Is there a gap in a qutrit chain with the moves 01 ↔ 20, 02 ↔ 11 and 10 ↔ 21?

Each site of an infinite chain has the states |0⟩, |1⟩, |2⟩, and H = Σhᵢ, where hᵢ acts on 2 consecutive sites as 3P₁ + P₂ + 2P₃ + P₄, with orthogonal projectors on
P₁: |01⟩ + 2|20⟩
P₂: 2|02⟩ − |11⟩
P₃: 3|10⟩ + |21⟩
P₄: the span of |12⟩, |22⟩
Bound Δ, the infimum of the positive spectrum over all finite defects and domain walls between zero-energy states.

All bounds are rounded outwards (lower ones down, upper ones up). The percentage width comes from the printed bounds, as does the percentage after “at least”, which is rounded down.

Up to period 3, the repeating pattern on which no term acts is 0.

Upper bounds. H maps a finite defect in such patterns only to other shapes and positions of it, and any positive level among these is at least Δ (z is the Bloch phase per step, tried at ±1). A search of hundreds of defects for low levels gave this example:
- …000 1 000… reaches more than 1000 shapes. Keeping 3, 10, 40, 200, 1000 of them, always adding the narrowest neighbour (widths up to 2, 3, 4, 6, 7), and minimizing ⟨H²⟩/⟨H⟩, which ignores zero modes, gives Δ ≤ 1.44, 1.31, 1.27, 1.26, 1.26, the last at z = −1.

On 3 sites, h₁+h₂ splits the strings on which it acts into connected classes:
001 020 110 121: [[3,6,0,0], [6,16,−2,0], [0,−2,10,3], [0,0,3,6]]/5, characteristic polynomial 125x⁴ − 875x³ + 1815x² − 1125x + 108, eigenvalues 0.117, 0.874, 2.25, 3.76
002 011 201 220: [[4,−2,0,0], [−2,4,6,0], [0,6,15,6], [0,0,6,17]]/5, characteristic polynomial 125x⁴ − 1000x³ + 2255x² − 1380x + 36, eigenvalues 0.0273, 0.943, 2.44, 4.59
010 021 102 111 200 212: [[12,3,0,0,6,0], [3,5,0,−2,0,0], [0,0,13,−2,0,3], [0,−2,−2,2,0,0], [6,0,0,0,12,0], [0,0,3,0,0,6]]/5, eigenvalues 0.0950, 0.787, 1.01, 1.55, …
012 101 120 202 211: [[8,0,0,6,0], [0,12,6,0,3], [0,6,17,0,0], [6,0,0,16,−2], [0,3,0,−2,2]]/5, characteristic polynomial 625x⁵ − 6875x⁴ + 26225x³ − 40475x² + 22756x − 2292, eigenvalues 0.127, 0.991, 1.77, 3.88, …
022 112: [[9,−2], [−2,6]]/5, eigenvalues 1, 2
100 210 221: [[9,3,0], [3,10,3], [0,3,6]]/5, characteristic polynomial 25x³ − 125x² + 186x − 81, eigenvalues 0.783, 1.55, 2.66
122 (and 1 more with this spectrum): 2

A short certificate, checked exactly, is M = 0.54{h₁,h₂} + 0.41{h₂,h₃} + 0.05{h₃,h₄} + 0.5{h₁,h₃} + 0.5{h₂,h₄} + {h₁,h₄} + ΣᵢΣ_P aᵢ(P) g(P) Pᵢ ≥ 0, where h = Σg(P) P:
projector | g | a₁, a₂, a₃, a₄ | g − Σa
P₁ | 3 | 0.54, 1.1, 1, 0.04 | 0.32
P₂ | 1 | −0.1, 0.27, 0.15, 0.36 | 0.32
P₃ | 2 | 0.2, 0.7, 0.75, 0.03 | 0.32
P₄ | 1 | −0.2, 0.5, 0.2, 0.18 | 0.32
The anticommutators have total weight 1 at each distance up to 3, as in H², and farther terms commute and have products ≥ 0. So the translates of M add up to at most H² − 0.32H, and Δ ≥ 0.32.

Lower bounds. Let εₘ be the least nonzero level of m consecutive terms with open ends. Terms more than 1 apart commute, so their products are ≥ 0, and ‖h‖ ≤ 3. Squaring the block and adding its translates, as Knabe did, then gives Δ ≥ (mεₘ − 3)/(m − 1), which no length below makes positive. More flexibly, a semidefinite program makes Σᵢⱼhᵢhⱼ/(m − |i − j|) − γΣhᵢ/m + Y⊗1 − 1⊗Y ≥ 0 on the block, where Y acts on the excited states of m − 1 terms, within each class of strings that they connect. Over all translates Y cancels and only distant products are missing, so H² ≥ γH and Δ ≥ γ.
m | largest matrix | εₘ ≥ | in the class of | unknowns in Y | γ | seconds
2 | 6 | 0.0272 | 002 | 5 | fails (≈ −1.3) | 0.03
3 | 16 | 0.1177 | 0002 | 67 | 0.543 | 0.09
4 | 48 | 0.1189 | 00002 | 574 | 0.822 | 0.5
5 | 146 | 0.1192 | 000001 | 5575 | 1.07 | 39

What mattered at m = 4. Each version of that inequality is limited by a worst block state (uncertified), whose products at distance 0, 1, … add up to about the best γ, in units of its energy. With Y = 0 it has <1, 50, 40, 10% of its energy on successive terms, whereas Y forces equal shares.
version | % of its energy in the leading parts of h | products by distance | γ
Y = 0 | P₂: 52, P₁: 35, P₄: 8, P₃: 5 | 1.744, −2.290, 0.220, 0.001 | none
no products beyond distance 1 | P₂: 41, P₃: 34, P₄: 22, P₁: 3 | 1.400, −1.152 | 0.248
full | P₂: 53, P₃: 38, P₄: 8, P₁: 1 | 1.406, −1.043, 0.292, 0.169 | 0.822

So 1.07 ≤ Δ ≤ 1.26, a width of 15% of the upper bound. The level ε₅ ≤ 0.1193, with ≈0, <1, 1, 75, 24% of its energy on successive terms, lies at least 88% below Δ: the ends put it inside the bulk gap.